Order of two Bloch levels at X in a simple cubic lattice with space group Pm3̄m

A particle in the infinite continuum has H = −∇² + V, with

V = −0.2 C₁ − 0.3 C₂
C₁ = cos x + cos y + cos z
C₂ = cos x cos y cos z

Lengths are in units of a/2π and energies of (2πħ/a)²/2m, for a cube of side a. Reciprocal vectors G = (h, j, l) have integer entries, and |G|² = h² + j² + l².

At Bloch vector k = (1/2, 0, 0), sector A is even under (x, y, z) → (−x, y, z), (x, −y, z) and (x, z, y). Sector B is even under (x, −y, z) and (x, z, y), and odd under (−x, y, z). Bound their lowest levels, E_A and E_B, and Δ = E_B − E_A.

Bounds are rounded outwards (lower ones down, upper ones up). Percentages, and bounds on Δ for this V, come from the printed numbers.

Term by term, V ≥ v = −(0.2×3 + 0.3×1) = −0.9.

Sector A has symmetrized waves of kinetic energy 0.25, 1.25, 2.25, …, of which nine are needed.

function | kinetic energy t | mean square
f₁ = cos(x/2) | 0.25 | 1/2
f₂ = cos(x/2) cos y + cos(x/2) cos z | 1.25 | 1/2
f₃ = cos(3x/2) | 2.25 | 1/2
f₄ = cos(x/2) cos y cos z | 2.25 | 1/8
f₅ = cos(3x/2) cos y + cos(3x/2) cos z | 3.25 | 1/2
f₆ = cos(3x/2) cos y cos z | 4.25 | 1/8
f₇ = cos(x/2) cos 2y + cos(x/2) cos 2z | 4.25 | 1/2
f₈ = cos(x/2) cos 2y cos z + cos(x/2) cos y cos 2z | 5.25 | 1/4
f₉ = cos(3x/2) cos 2y cos z + cos(3x/2) cos y cos 2z | 7.25 | 1/4

C₁f₁ = (1/2) f₁ + f₂ + (1/2) f₃
C₂f₁ = (1/2) f₄ + (1/2) f₆
Vf₁ = −0.1 f₁ − 0.2 f₂ − 0.1 f₃ − 0.15 f₄ − 0.15 f₆
C₁f₂ = f₁ + (1/2) f₂ + 2 f₄ + (1/2) f₅ + (1/2) f₇
C₂f₂ = (1/4) f₂ + (1/4) f₅ + (1/4) f₈ + (1/4) f₉
Vf₂ = −0.2 f₁ − 0.175 f₂ − 0.4 f₄ − 0.175 f₅ − 0.1 f₇ − 0.075 f₈ − 0.075 f₉

So f₁ has energy θ = 0.25 − 0.1 = 0.15, and squared couplings (after normalization) w₂ = 0.2² = 0.04, w₃ = 0.1² = 0.01, w₄ = 0.15²/4 = 0.005625 and w₆ = 0.15²/4 = 0.005625. Orthogonal to f₁ and f₂, H ≥ t + v ≥ 2.25 − 0.9 = 1.35. So E = 0.087 is a lower bound if the Schur complement of H − E on f₁ and f₂ is nonnegative. Each other function lowers that by at most the product of its couplings over t + v − E, which leaves 1/2 × [[a, b], [b, c]], with
a = 0.063 − 0.015625/1.263 − 0.005625/3.263 ≥ 0.0489
c = 0.988 − 0.04/1.263 − 0.030625/2.263 − 0.01/3.263 − 0.0028125/4.263 − 0.0028125/6.263 ≥ 0.9386
|b| = |−0.2 − 0.015/1.263| ≤ 0.2119
As a > 0 and ac ≥ b², E_A ≥ 0.087. From above, f₁ + u f₂ has energy (0.15 − 0.4 u + 1.075 u²)/(1 + u²), and u = 0.21 gives E_A ≤ 0.109.

Sector B starts at t = 0.25, 1.25, 2.25, …, of which nine are needed.

function | t | mean square
g₁ = sin(x/2) | 0.25 | 1/2
g₂ = sin(x/2) cos y + sin(x/2) cos z | 1.25 | 1/2
g₃ = sin(3x/2) | 2.25 | 1/2
g₄ = sin(x/2) cos y cos z | 2.25 | 1/8
g₅ = sin(3x/2) cos y + sin(3x/2) cos z | 3.25 | 1/2
g₆ = sin(3x/2) cos y cos z | 4.25 | 1/8
g₇ = sin(x/2) cos 2y + sin(x/2) cos 2z | 4.25 | 1/2
g₈ = sin(x/2) cos 2y cos z + sin(x/2) cos y cos 2z | 5.25 | 1/4
g₉ = sin(3x/2) cos 2y cos z + sin(3x/2) cos y cos 2z | 7.25 | 1/4

C₁g₁ = −(1/2) g₁ + g₂ + (1/2) g₃
C₂g₁ = −(1/2) g₄ + (1/2) g₆
Vg₁ = 0.1 g₁ − 0.2 g₂ − 0.1 g₃ + 0.15 g₄ − 0.15 g₆
C₁g₂ = g₁ − (1/2) g₂ + 2 g₄ + (1/2) g₅ + (1/2) g₇
C₂g₂ = −(1/4) g₂ + (1/4) g₅ − (1/4) g₈ + (1/4) g₉
Vg₂ = −0.2 g₁ + 0.175 g₂ − 0.4 g₄ − 0.175 g₅ − 0.1 g₇ + 0.075 g₈ − 0.075 g₉

Here θ = 0.25 + 0.1 = 0.35, and w₂ = 0.2² = 0.04, w₃ = 0.1² = 0.01, w₄ = 0.15²/4 = 0.005625 and w₆ = 0.15²/4 = 0.005625. Keeping g₁ and g₂, with E = 0.3 below 2.25 − 0.9:
a = 0.05 − 0.015625/1.05 − 0.005625/3.05 ≥ 0.0332
c = 1.125 − 0.04/1.05 − 0.030625/2.05 − 0.01/3.05 − 0.0028125/4.05 − 0.0028125/6.05 ≥ 1.0675
|b| = |−0.2 + 0.015/1.05| ≤ 0.1858
As a > 0 and ac ≥ b², E_B ≥ 0.3. From above, g₁ + u g₂ has energy (0.35 − 0.4 u + 1.425 u²)/(1 + u²), and u = 0.18 gives E_B ≤ 0.314.

So far 0.191 ≤ Δ ≤ 0.227, which already puts A lower. Now let P project on a sector's n functions of least kinetic energy, listed above or not. Ritz's upper bound ignores the rest. Schur's lower bound keeps the couplings to them, but lowers V to −0.9 among them. Aronszajn's lowers W = V + 0.9 ≥ 0 to WP(PWP)⁻¹PW, and also bounds the second level, which Temple's inequality needs.

sector | n | Ritz (upper) | Schur | Aronszajn | Temple | (upper − best lower)/splitting | time
A | 1 | 0.15 | 0.01 | 0.03 | −0.03 | 57% | 5 ms
A | 4 | 0.0974 | 0.0941 | 0.0942 | 0.0873 | 1.5% | 5 ms
A | 10 | 0.094741 | 0.094696 | 0.094697 | 0.094442 | 0.021% | 5 ms
A | 22 | 0.09470102 | 0.09470094 | 0.09470094 | 0.09470013 | 3.8×10⁻⁵% | 6 ms
B | 1 | 0.35 | 0.14 | 0.16 | 0.05 | 90% | 5 ms
B | 4 | 0.3085 | 0.3057 | 0.3057 | 0.3014 | 1.3% | 5 ms
B | 10 | 0.306290 | 0.306260 | 0.306260 | 0.306119 | 0.014% | 5 ms
B | 22 | 0.30626358 | 0.30626353 | 0.30626353 | 0.30626300 | 2.4×10⁻⁵% | 5 ms

Hence 0.21156251 ≤ Δ ≤ 0.21156264, and A is lower. Among all the levels at this k (uncertified), E_A is band 1 and E_B is band 2.

First-order perturbation theory gives Δ = 0.2. Second order gives 0.15 − 0.04/1 − 0.015625/2 − 0.005625/4 ≈ 0.1008 for A, which is provably too high, by about 2.9% of |Δ|. For B it gives 0.35 − 0.04/1 − 0.015625/2 − 0.005625/4 ≈ 0.3008, which is provably too low, by about 2.6% of |Δ|.

By Hellmann–Feynman, ⟨C⟩ is a level's slope in that term's amplitude. The means in the converged states are uncertified, and the last column is proved.

term | mean in f₁ | in state A | in g₁ | in state B | Δ without the term
C₁ | 1/2 | 1.00 | −1/2 | −0.10 | [−0.000001, 0.000001]
C₂ | 0 | 0.05 | 0 | 0.01 | [0.199, 0.200]